Zero-point isotope shift between ²³Na²⁸Si and ²³Na²⁹Si

The ⁴Σ⁻ state of ²³Na²⁸Si, not rotating and with electron spin ignored, is modelled in cm⁻¹ on the whole line by

H = −1.33582 d²/dx² + V, V = 12690y² − 100y³ + 1600y⁴ − 200y⁵, y = 1 − e⁻ˣ < 1.

Here x = 1(r − 2.7) for a bond length r in Å, and the reduced mass 12.6197 u gives the kinetic coefficient K = 1.33582. V was fitted to CCSD(T)/def2-TZVPP energies from 2.35 to 3.32 Å (rms error 2 cm⁻¹ about its unrounded minimum) and made to keep a single well outside that range; the rounded numbers define H.

For ²³Na²⁹Si (reduced mass 12.8191 u) V is the same and K = 1.31504. With E(K) the lowest eigenvalue, bound Δ = E(1.33582) − E(1.31504), and the rms spread of r in ²³Na²⁸Si. All claims are about this model, not about experiment.

Bounds, including derived ones and any figure marked "at least", are rounded outwards (lower ones down, upper ones up). Percentages of Δ come from the printed bounds, and ⟨V⟩ is the printed upper bound less the kinetic energy.

Sturm's theorem gives V ≥ 12704(y − 2×10⁻⁵)² − 0.039, a Morse curve, so at each K used below

E(K) ≥ 0.99998√(12704K) − K/4 − 0.039.

This is 129.8943 for ²³Na²⁸Si and 128.8823 for ²³Na²⁹Si. The state exp(−px − be⁻ˣ) has kinetic energy Kp/2. For ²³Na²⁸Si, p = 97.19 and b = 97.7 give 64.914173 and ⟨V⟩ ≈ 65.073115, so E ≤ 129.987288, with energy variance 0.07494. For ²³Na²⁹Si, p = 97.89 and b = 98.4 give 64.364633 and ⟨V⟩ ≈ 64.609284, so E ≤ 128.973917, with energy variance 0.07173. From V ≥ 12700y² − 1, the next levels are at least 386.7 and 383.7. Temple's inequality subtracts 0.07494/256.71 and 0.07173/254.73, leaving the lower bounds 129.986995 and 128.973634.

Subtracting gives 0.92 ≤ Δ ≤ 1.11 with the Morse bound. But H is linear in K, so E(K) is concave, and the slope Δ/0.02078 lies between those of chords reaching a distance h further out on either side, to fictitious masses. Errors in E are then multiplied by 0.02078/h, while curvature costs more as h grows. With h = 0.2, the Morse formula gives E(1.53582) ≥ 139.2562 and E(1.11504) ≥ 118.6986, so

(139.2562 − 129.987288)/0.2 ≤ Δ/0.02078 ≤ (128.973917 − 118.6986)/0.2, or 0.96 ≤ Δ ≤ 1.07.

The table repeats this with three grades of bound on E, each also calculated at the fictitious masses. The last multiplies the trial state by a sextic in y (5 ms per mass), which gives [129.9872039, 129.9872040] and [128.9738404, 128.9738405] for the two real ones.

Δ from | Morse | Temple | Temple, 7 functions
subtraction | [0.92, 1.11] | [1.01307, 1.01366] | [1.0133634, 1.0133636]
h = 0.7 | [0.89, 1.22] | [0.90, 1.21] | [0.90, 1.21]
h = 0.2 | [0.96, 1.07] | [0.974, 1.060] | [0.974, 1.060]
h = 0.05 | [0.96, 1.07] | [0.999, 1.028] | [1.000, 1.028]
h = 0.01 | [0.81, 1.21] | [1.006, 1.020] | [1.007, 1.020]
h = 0.003 | [0.3, 1.7] | [1.006, 1.020] | [1.0088, 1.0180]

With the Morse bound, chords at h = 0.2 narrow the width from 19% of Δ to 11%. With Temple's, subtraction (0.058% of Δ) beats the best chords (1.4%, at h = 0.01). With 7 functions, subtraction (2.0×10⁻⁵% of Δ) beats the best chords (0.91%, at h = 0.003). The table's best ends give 1.0133634 ≤ Δ ≤ 1.0133636 cm⁻¹. The harmonic rule √12690·(√1.33582 − √1.31504) = 1.01665 is too high by at least 0.0032; less the Morse term 0.02078/4 it is 1.01146, too low by at least 0.0019.

The slope dE/dK is ⟨−d²/dx²⟩. Chords to K = 1.33582 ± 0.001, with 11 functions, put it between 48.5661 and 48.5845, so Heisenberg's inequality gives Var x ≥ 1/(4·48.5845). In the other direction, the sum rule Σₙ(Eₙ − E₀)|x₀ₙ|² = 1.33582 gives Var x ≤ 1.33582/(E₁ − E₀). From V ≥ 12800y² − 3, E₂ ≥ 642, and Lehmann's method with 10 functions proves E₁ − E₀ ≥ 258.191. Dividing by the scale 1 Å⁻¹, the rms spread of r in ²³Na²⁸Si lies in [7.173, 7.193] pm. A grid solution has 7.183 pm, with 0.52% of the sum rule beyond n = 1 (both uncertified). The harmonic value 7.1624 pm is too low by at least 0.010 pm.

Gaps and ratios use the printed bounds unless stated. Intermediate decimals and uncertified values are each rounded from full precision, but the Morse term is subtracted from the harmonic rule as printed.